Weighted clusters for the SU(4) Heisenberg model on a 1/4-depleted triangular lattice, J = (1, 1, 0.8)

SU(4) spins, each with four colours, sit on an infinite triangular lattice with 1/4 of its sites removed. Its 2D cell has nine sites (A, B1 to B6, C1, C2), and C2(1,−1) is C2 shifted by (1,−1) cells. Each cell's 18 bonds form three symmetry classes:
class 1, J₁ = 1: B1–C2(1,−1), B2–C1, B3–C2, B4–C1(0,−1), B5–C1(−1,0), B6–C2(0,−1) (making three-arm stars)
class 2, J₂ = 1: A–B1, A–B2, A–B3, A–B4, A–B5, A–B6 (making six-arm stars)
class 3, J₃ = 0.8: B1–B2, B1–B4, B2–B3, B3–B5, B4–B6, B5–B6 (making hexagons)
H = Σ J Pᵢⱼ counts each bond once. Pᵢⱼ swaps two sites' colours. Bound the ground-state energy per site, e.

Bounds are rounded outwards (lower ones down, upper ones up). Unless stated otherwise, gaps and percentages come from the printed numbers.

Let p₁, p₂, p₃ be the means of ⟨P⟩ over each class. Then e = (2/3)p₁ + (2/3)p₂ + (8/15)p₃. The contents of Young diagrams with at most four rows show p₁ ≥ −1 on a bond, p₁ + p₂ + 2p₃ ≥ −3 on a four-arm star (B1, A, B2, B4, C2(1,−1)) and 6p₂ ≥ −3 on a six-arm star (A, B1, B2, B3, B4, B5, B6). Multiplying by 0.4, 4/15 and 1/15 and summing gives e ≥ −1.4000.

Any state bounds e from above. These repeat a unit along the given cell vectors, perhaps with commuting or disjoint gates on top, so that interval arithmetic can evaluate them on the infinite lattice.
optimized unit | repeated by | e ≤
nine unentangled spins | (1,0) (0,1) | 10⁻⁶
one 8-site and one 1-site cluster | (1,0) (0,1) | −0.7249
one 8-site and one 1-site cluster joined by two 2-site gates | (1,0) (0,1) | −0.7825

For Anderson's cluster bound, spread one cell's total couplings, 6 for p₁, 6 for p₂ and 4.8 for p₃, over the matching terms in a cluster, to make an operator W. Averaged over its symmetry copies, ⟨W⟩ = 9e in the ground state, so e ≥ λ/9 for its lowest eigenvalue λ. The weights can be tuned, and other terms added with weights that cancel over equivalent places, since neither changes that average. These are four of 20 clusters tried with tuned weights, each the best trade-off of bound and simplicity in its size range, except II, picked as a weaker contrast:
I, a triangle with four of its six neighbours: A, B1, B2, B3, B4, C1, C2(1,−1)
II, B1 with its four neighbours and two further sites: B1, A, C2(1,−1), B5, C1(−1,0), B2, B4
III, a triangle with its six neighbours: A, B1, B2, B3, B4, B5, B6, C1, C2(1,−1)
IV, B1 with its four neighbours and five further sites: B1, A, C2(1,−1), B5, B2, B4, B3, B6, B6(1,0), B3(1,−1)

The table has certified lower bounds on e, with the number of free weights in brackets. The gap is from a row's best bound to the best trial state's energy, relative to 1.2492, that state's depth below the infinite-temperature energy 7/15.
cluster | sites | bonds by class | equal weights | tuned weights | added pair terms | added three-site terms | gap | seconds
I | 7 | 2+4+3 | −1.3510 | −1.2202 (2) | −1.2009 (3) | −1.1854 (6) | 32% | 0.5
II | 7 | 2+4+2 | −1.4278 | −1.3187 (3) | −1.3178 (6) | −1.3153 (11) | 43% | 0.6
III | 9 | 2+6+6 | −1.2653 | −1.1488 (5) | −1.1305 (10) | not run | 28% | 1
IV | 10 | 3+6+6 | −1.2703 | −1.1474 (6) | −1.1117 (11) | not run | 26% | 5
On IV, tuned weights close 25% of the gap from −1.2703 and added pair terms 7.3%.

Number the sites of IV from 1 to 10. Each row's terms share its weight evenly.
for | terms | equal weight | mean in a ground state of that W | tuned weight
p₁ | 1–3 | 2 | −0.800 | 4.14
p₁ | 3–9, 3–10 | 4 | −0.983 | 1.86
p₂ | 1–2 | 1 | −0.109 | 2.11
p₂ | 2–4 | 1 | −0.834 | 0.64
p₂ | 2–5, 2–6 | 2 | −0.442 | 1.54
p₂ | 2–7, 2–8 | 2 | −0.556 | 1.71
p₃ | 1–5, 1–6 | 1.6 | −0.304 | 3.92
p₃ | 4–7, 4–8 | 1.6 | −0.681 | 0.04
p₃ | 5–7, 6–8 | 1.6 | −0.864 | 0.84
Equal weights let p₂ be −0.834 on 2–4 but −0.109 on the equivalent 1–2. Tuning gives these two terms the weights 0.64 and 2.1, and both means become −0.471 in a mixture of the tuned W's lowest states. For the Young diagrams [3,3,2,2], [4,2,2,2], [4,3,2,1], [3,3,3,1], [5,2,2,1], W's lowest levels are −10.3264, −10.1428, −10.1086, −9.9170, −9.7317, and no other sector goes below the least of them. With these rounded weights, interval Cholesky factorization proves W ≥ −10.3264, so e ≥ −1.1474.

That optimum still tells apart operators that the lattice makes equivalent. Added terms equalize the sets (a) and (b) in turn, each the best of up to four tried, using four of the five further free weights.
set | added terms | mean just before its turn | weight
(a) | P on 1–9, 1–10 | −0.052 | 0.37
(a) | P on 9–10 | −1.000 | −0.37
(b) | P on 1–7, 1–8 | 0.196 | 0.68
(b) | P on 4–5, 4–6 | −0.043 | −0.38
(b) | P on 5–6 | −0.031 | −0.15
(b) | P on 7–8 | −0.091 | −0.15
The nine earlier weights are now 3.39, 2.61, 2.07, 0.65, 1.64, 1.64, 4.04, 0.24, 0.52. With this rounding, W ≥ −10.0064, so e ≥ −1.1119, a gain of 0.0355. With unrounded weights, the two steps bring 67% and 33% of the gain. The table's −1.1117 comes from a separate certificate, with all eleven free weights tuned to seven decimals.

The best lower bound is the table's entry for IV with added pair terms, whose certificate isn't printed. So −1.1117 ≤ e ≤ −0.7825, which is 0.7825 to 1.1117 below the unentangled state's 0.
uncertified mean | optimum of cluster IV | best trial state | difference × coefficient in e
p₁ | −0.6741 | −0.1514 | 0.3485
p₂ | −0.4784 | −0.4603 | 0.0121
p₃ | −0.6437 | −0.7026 | −0.0314
The last column adds up to 0.3292, which is cluster IV's gap.

Retuning cluster I, without added terms, at other values of J₂ gives these bounds, beside its uncertified means:
J₂ | e ≥ | p₁ | p₂ | p₃
0.25 | −0.9754 | −0.94 | −0.37 | −0.54
0.5 | −1.0465 | −0.92 | −0.47 | −0.52
0.75 | −1.1301 | −0.88 | −0.52 | −0.52
1.25 | −1.3147 | −0.82 | −0.58 | −0.54
1.5 | −1.4133 | −0.78 | −0.60 | −0.54
2 | −1.6188 | −0.72 | −0.63 | −0.56
Used as a trial state at another J₂, the original ground state has energy e + ((2/3)p₂)(J₂ − 1), which can't be below that row's bound. Since e ≤ −0.7825, J₂ = 0.25 gives p₂ ≤ (−0.9754 + 0.7825)/(−0.5) ≤ 0.386.